Casimir bounds for Ni₈ as a cubane with a dangling site on each vertex

All 8 sites are Ni²⁺ (s = 1). H = Σ J Sᵢ·Sⱼ over 10 bonds (model values, cm⁻¹):
J = 10 on 1–5, 2–6, 3–7, 4–8
J = 8 on 1–2, 1–3, 1–4, 2–3, 2–4, 3–4
Bound E₀, the lowest of its 6561 energies, by splitting H into solvable pieces.

Bounds are rounded outwards (lower ones down, upper ones up). Gaps, the slack and its shares come from the printed numbers.

If H is a sum of pieces, E₀ is at least the sum of their lowest eigenvalues. S(A) sums the spins on the sites A, so S(A)² = Σ s(s+1) + 2Σ Sᵢ·Sⱼ. Two such spins of sizes a and b, coupled to c (written a ⊗ b → c), have S(A)·S(B) = [c(c+1) − a(a+1) − b(b+1)]/2. Images are under the 24 symmetries generated by (3 4)(7 8), (1 2)(5 6) and (2 3)(6 7).

Minimizing each bond, E₀ ≥ −6×8×1×(1 + 1) − 4×10×1×(1 + 1) = −176. That would need S₁·S(2,3,4,5) = −4×2 = −8, below its minimum −5.

A star is a site with some of its neighbours. A linear program shares the couplings among stars:
  S₁·S(2,3,4,5) ≥ −1×(4 + 1) = −5; likewise S₂·S(1,3,4,6), S₃·S(1,2,4,7) and S₄·S(1,2,3,8)
  3 S₁·S(2,5) ≥ −3×1×(2 + 1) = −9 [12 images]
Pairs in several pieces get their full J: 2×3 + 2×1 = 8 on 1–2; 3×3 + 1 = 10 on 1–5 (and pairs equivalent by symmetry). So E₀ ≥ −4×5 − 12×9 = −128. No weights do better: ⟨Sᵢ·Sⱼ⟩ = −1 on 1–2, 1–3, 1–4, 2–3, 2–4, 3–4; −2 on 1–5, 2–6, 3–7, 4–8 obeys all such inequalities at this energy. But it makes S(1,2,3,4)² = 8 + 2×(−6×1) = −4, below its minimum 0.

Adding triangles and tetrahedra:
  4 S(1,2,3,4)² ≥ 0
  10 S₁·S₅ ≥ −10×1×(1 + 1) = −20; likewise S₂·S₆, S₃·S₇ and S₄·S₈
Subtract the squares' s(s+1) terms, 16×2 = 32. So E₀ ≥ −4×20 − 32 = −112. Bicliques such as S(1,2)·S(3,4) gain nothing.

S(A)², S(B)² and S(A)·S(B) commute, so mixed pieces are solvable too, bonded or not:
  (8/3) S₁·S(2,3,4,5) + (4/9) S(2,3,4,5)² is least at 1 ⊗ 3 → 2: (8/3)×(−4) + (4/9)×12 = −16/3 [4 images]
  −(8/9) S₅·S(2,3,4) + (2/9) S(2,3,4)² is least at 1 ⊗ 2 → 3: −(8/9)×2 + (2/9)×6 = −4/9 [4 images]
  (22/3) S₁·S₅ ≥ −(22/3)×1×(1 + 1) = −44/3; likewise S₂·S₆, S₃·S₇ and S₄·S₈
Pairs in several pieces get their full J: 2×8/3 + 2×8/9 + 2×4/9 = 8 on 1–2; 22/3 + 8/3 = 10 on 1–5; 8/9 − 8/9 = 0 on 1–6 (and pairs equivalent by symmetry). Subtract the squares' s(s+1) terms, (88/9)×2 = 176/9. So E₀ ≥ −4×16/3 − 4×4/9 − 4×44/3 − 176/9 = −304/3.

Any state's mean energy bounds E₀ from above. A collinear state with 3, 4, 5, 6 down frustrates 1–2, 3–4 and gives −4×10 − 4×8 + 2×8 = −56. In a coupled state Sᵢ acts as gᵢS(A) (projection theorem), with g = 1 at first. Joining A to B adds the energy K times the product S(A)·S(B), where K = Σ J gᵢgⱼ over the bonds between them:
  Align S(1,6) to 2: g = 1/2.
  Align S(2,5) to 2: g = 1/2.
  Align S(3,8) to 2: g = 1/2.
  Align S(4,7) to 2: g = 1/2.
  S(1,6) with S(2,5), 2 ⊗ 2 → 0: product (0 − 6 − 6)/2 = −6, K = 8×(1/2)×(1/2) + 2×10×(1/2)×(1/2) = 7, energy −42.
  S(3,8) with S(4,7), 2 ⊗ 2 → 0: product (0 − 6 − 6)/2 = −6, K = 8×(1/2)×(1/2) + 2×10×(1/2)×(1/2) = 7, energy −42.
So E₀ ≤ −2×42 = −84, with S = 0.

method | certified E₀ | relative gap to −92.671
10 bonds | ≥ −176.000 | 90%
+ 44 stars | ≥ −128.000 | 38%
+ 5 triangles and tetrahedra | ≥ −112.000 | 21%
+ 3 bicliques | ≥ −112.000 | 21%
12 pieces as above | ≥ −101.334 | 9.3%
SDP, ⟨O†O⟩ ≥ 0 for O linear in the spins (4 moments, <0.1 s) | ≥ −112.001 | 21%
SDP, O quadratic (36 moments, <0.1 s) | ≥ −93.532 | 0.93%
collinear | ≤ −56.000 | 40%
coupled | ≤ −84.000 | 9.4%
diagonalization (blocks ≤ 280, <0.1 s) | −92.672 to −92.671 | 0

Uncertified ⟨Sᵢ·Sⱼ⟩, averaged over images, in the ground state (coupled state in brackets): −0.396 (−0.500) on 1–2, −1.842 (−1.500) on 1–5. The last split's slack, −92.671 + 101.334 = 8.663, divides among its pieces by how far their means in that state (from unrounded correlations) exceed their minima:
piece | mean | minimum | share with images
(22/3) S₁·S₅ | −13.51 | −44/3 | 53%
(8/3) S₁·S(2,3,4,5) + (4/9) S(2,3,4,5)² | −4.66 | −16/3 | 31%
−(8/9) S₅·S(2,3,4) + (2/9) S(2,3,4)² | −0.11 | −4/9 | 15%
Rounding makes the shares total 99%.

Diagonalization finds S = 0 for the ground state. It puts other total spins, led by 1, above −85.320, so at least 7.351 cm⁻¹ higher.